The Neumann gap of a polyomino of 19 squares

· · · A B · ·
· · · C D · ·
E F G H I · ·
J · K L M N O
P · · Q R S ·

With ∂ψ/∂n = 0 on the boundary of these 19 unit squares, the continuum −∇² has λ₁ = 0. Bound λ₂. Refine the bounds with high-order elements.

Bounds are rounded outwards (lower ones down, upper ones up). Widths come from the printed bounds.

Let m be the mean of ψ on a square. Over adjacent pairs, Σ(m − m′)² ≤ ∫|∇ψ|², and the variance within the squares is at most ∫|∇ψ|²/π². Adding the variances between and within them gives 1/λ₂ ≤ 1/a + 1/π², where a is the gap of the squares' graph Laplacian.

Dropping BD, DI, KL, LM, QR and RS leaves a tree. Join every pair of squares by its path. By Cauchy–Schwarz, 19/a is at most the largest total length of the paths through one link.

link | smaller side | sizes | each side's summed distances to it | total length
GH | EFGJKP | 6, 13 | 11, 28 | 6×13 + 13×11 + 6×28 = 389
HI | IMNORS | 6, 13 | 11, 28 | 6×13 + 13×11 + 6×28 = 389
IM | MNORS | 5, 14 | 6, 41 | 5×14 + 14×6 + 5×41 = 359
FG | EFJP | 4, 15 | 6, 42 | 4×15 + 15×6 + 4×42 = 318
CH | ABCD | 4, 15 | 4, 37 | 4×15 + 15×4 + 4×37 = 268
EF | EJP | 3, 16 | 3, 57 | 3×16 + 16×3 + 3×57 = 267
MN | NOS | 3, 16 | 2, 56 | 3×16 + 16×2 + 3×56 = 248
EJ | JP | 2, 17 | 1, 73 | 2×17 + 17×1 + 2×73 = 197
AC | AB | 2, 17 | 1, 53 | 2×17 + 17×1 + 2×53 = 157
HL | LQ | 2, 17 | 1, 42 | 2×17 + 17×1 + 2×42 = 135
JP | P | 1, 18 | 0, 90 | 18 + 90 = 108
NO | O | 1, 18 | 0, 73 | 18 + 73 = 91
NS | S | 1, 18 | 0, 73 | 18 + 73 = 91
AB | B | 1, 18 | 0, 70 | 18 + 70 = 88
MR | R | 1, 18 | 0, 60 | 18 + 60 = 78
LQ | Q | 1, 18 | 0, 59 | 18 + 59 = 77
CD | D | 1, 18 | 0, 55 | 18 + 55 = 73
GK | K | 1, 18 | 0, 51 | 18 + 51 = 69

So a ≥ 19/389 and λ₂ ≥ 0.0486. The full Laplacian has the diagonal (2, 2, 3, 3, 2, 2, 3, 4, 3, 2, 2, 4, 4, 3, 1, 1, 2, 3, 2). With 0.108 taken off it, the pivots are 1.89, 1.36, 2.16, 1.27, 1.89, 1.36, 2.16, 2.64, 1.24, 1.07, 1.24, 1.83, 1.43, 2.19, 0.436, −0.368, 1.52, 1.52, 0.0014. Only P's is negative, so a > 0.108 and λ₂ ≥ 0.106. From above, try a bilinear ψ with these corner values:

 ·  ·  · −5 −5 −6  ·  ·
 ·  ·  · −5 −5 −5  ·  ·
16 13  6 −2 −4 −5  ·  ·
18 15  4 −1 −4 −6 −8 −8
21 21  0 −2 −5 −7 −8 −8
23 23  · −5 −5 −7 −7  ·

Summed from A to S, ∫|∇ψ|² = (0 + 4 + 34 + 4 + 78 + 502 + 264 + 40 + 16 + 144 + 120 + 60 + 30 + 16 + 0 + 24 + 36 + 24 + 4)/6 = 700/3, ∫ψ² = (900 + 994 + 592 + 814 + 8688 + 3496 + 240 + 292 + 820 + 12726 + 60 + 354 + 1104 + 1900 + 2304 + 17436 + 666 + 1308 + 1894)/36 = 14147/9 and ∫ψ = 0. Without its mean, ψ gives λ₂ ≤ 0.149. On triangles of diameter h, Crouzeix–Raviart elements with Liu's correction, and conforming linear ones, give these lower and upper bounds:

h | edges | lower | upper | width/upper | time
1 | 128 | 0.118 | 0.149 | 21% | 9 ms
1/2 | 484 | 0.125 | 0.138 | 9.4% | 20 ms
1/4 | 1880 | 0.1290 | 0.1337 | 3.5% | 40 ms
1/8 | 7408 | 0.1303 | 0.1322 | 1.4% | 0.3 s (also bounding λ₃ to λ₆)

The finest mesh also proves λ₃ ≥ ρ = 0.307. For a normalized trial state u of energy Λ < ρ and a field σ with div σ = −Λu and σ·n = 0 on the walls, let η² = ∫|σ − ∇u|². Lehmann–Goerisch gives 1/λ₂ ≤ 1/Λ + ρη²/(Λ²(ρ − Λ)).

degree | triangles | η² | lower | upper Λ | width/upper | time
2 | 76 | 0.00364 | 0.1276 | 0.1338 | 4.6% | 20 ms
3 | 220, graded | 4.7×10⁻⁵ | 0.131175 | 0.131258 | 0.063% | 50 ms
4 | 364, graded | 1.3×10⁻⁶ | 0.1312225 | 0.13122487 | 0.0018% | 0.1 s